Two electrons in a quartic double well, in one dimension

Two electrons (ħ = m = 1) move in the continuum on the whole line, in the potential v(x) = 0.1x⁴ − 0.6x² + 0.5x. They have the softened Coulomb repulsion w(r) = 1/√(r² + 0.0625). E is the lowest singlet, and E′ the lowest triplet.

Bounds, including those on orbital energies and Onsager's cost, are rounded outwards (lower ones down, upper ones up). Gaps come from the printed numbers.

Cutting the line at ±5 with Neumann conditions can only lower E, and v ≥ 45.000 outside. With one or two electrons out there, their repulsion dropped and the rest bounded as below, the energy is at least −0.986 + 45.000 = 44.014 or 2 × 45.000 = 90.000. So a lower bound for |x| < 5 holds on the whole line, up to 44.014.

Inside the cuts, orbitals 1 to 5 have energies of at least −0.986, 0.186, 0.705, 1.634, 2.683. Dropping w gives E ≥ −2 × 0.986 = −1.972.

Onsager: w is positive definite, so the two electrons with countercharges 0.6 and 0.5 at −2 and −0.5 have energy ≥ 0, self-terms included. In place of their repulsion, v gains 0.6w(|x + 2|) + 0.5w(|x + 0.5|), at a cost of ½(2 + 0.6² + 0.5²)w(0) + 0.3w(1.5) ≤ 5.418. The new levels inside the cuts give E ≥ 2 × 0.793 − 5.418 = −3.832, worse than dropping w.

A preliminary trial state gives E ≤ −0.44. Bazley's inequality w ≥ P[P(w + c)⁻¹P]⁻¹P − c holds for any projection P and shift c > 0. If P keeps the orbital products with energy under the cutoff −0.44 + c, all others stay at or above −0.44, and a finite matrix gives the bound. For the orbitals (1,1) alone, ⟨w⟩ ≈ 1.918 would become 1/0.6471 − 0.15 ≈ 1.395 at c = 0.15. The cutoff −0.29 keeps (1,1) and (1,2), where 1/(w + 0.15) ≈ [[0.647, −0.147], [−0.147, 1.239]]. From unrounded entries and orbital energies, H becomes [[−0.534, 0.188], [0.188, −0.120]], which gives −0.607. The best trial state's main configurations in the first eight orbitals have these uncertified weights.
orbitals | energy | in that matrix's lowest state | in the best trial state
(1,1) | −2 × 0.986 = −1.972 | 0.8705 | 0.6239
(1,2) | −0.986 + 0.186 = −0.800 | 0.1295 | 0.2720
(1,3) | −0.986 + 0.705 = −0.281 | left out | 0.0523
(2,2) | 2 × 0.186 = 0.372 | left out | 0.0237
(1,4) | −0.986 + 1.634 = 0.648 | left out | 0.0099
(2,3) | 0.186 + 0.705 = 0.891 | left out | 0.0094
(1,5) | −0.986 + 2.683 = 1.697 | left out | 0.0030
all others | – | under 0.0005 | 0.0058

Rayleigh–Ritz with walls at ±5 gives upper bounds, and gaps are relative to w's effect, 1.53.
c | cutoff | Neumann states | lower | upper | gap | time
0.15 | −0.29 | 2 | −0.61 | −0.19 | 27% | 40 ms
2 | 1.56 | 7 | −0.468 | −0.419 | 3.2% | 60 ms
7 | 6.56 | 24 | −0.4483 | −0.4404 | 0.52% | 50 ms
15 | 14.56 | 59 | −0.4457 | −0.4437 | 0.13% | 60 ms
30 | 29.56 | 147 | −0.44504 | −0.44468 | 0.024% | 0.096 s
At the fixed cutoff 14.56, c = 0.75 gives −0.45591, c = 7.5 gives −0.44710, c = 15 gives −0.44561 and c = 16.5 gives only the omitted states' 14.56 − 16.5 = −1.94. Altogether −0.44504 ≤ E ≤ −0.44468.

The same method encloses the other state.
state | bound without w (inside the cuts) | main orbitals and weight | lower | upper | minus E
lowest triplet | −0.800 | (1,2), 87% | −0.269453 | −0.269429 | [0.175227, 0.175611]

Other repulsions give:
w | E | E′ − E
0.1/√(r² + 0.0625) | [−1.78304, −1.78301] | [1.04569, 1.04574]
0.25/√(r² + 0.0625) | [−1.51129, −1.51117] | [0.86224, 0.86238]
0.5/√(r² + 0.0625) | [−1.09387, −1.09355] | [0.58139, 0.58173]
1.5/√(r² + 0.0625) | [−0.09605, −0.09594] | [0.04167, 0.04182]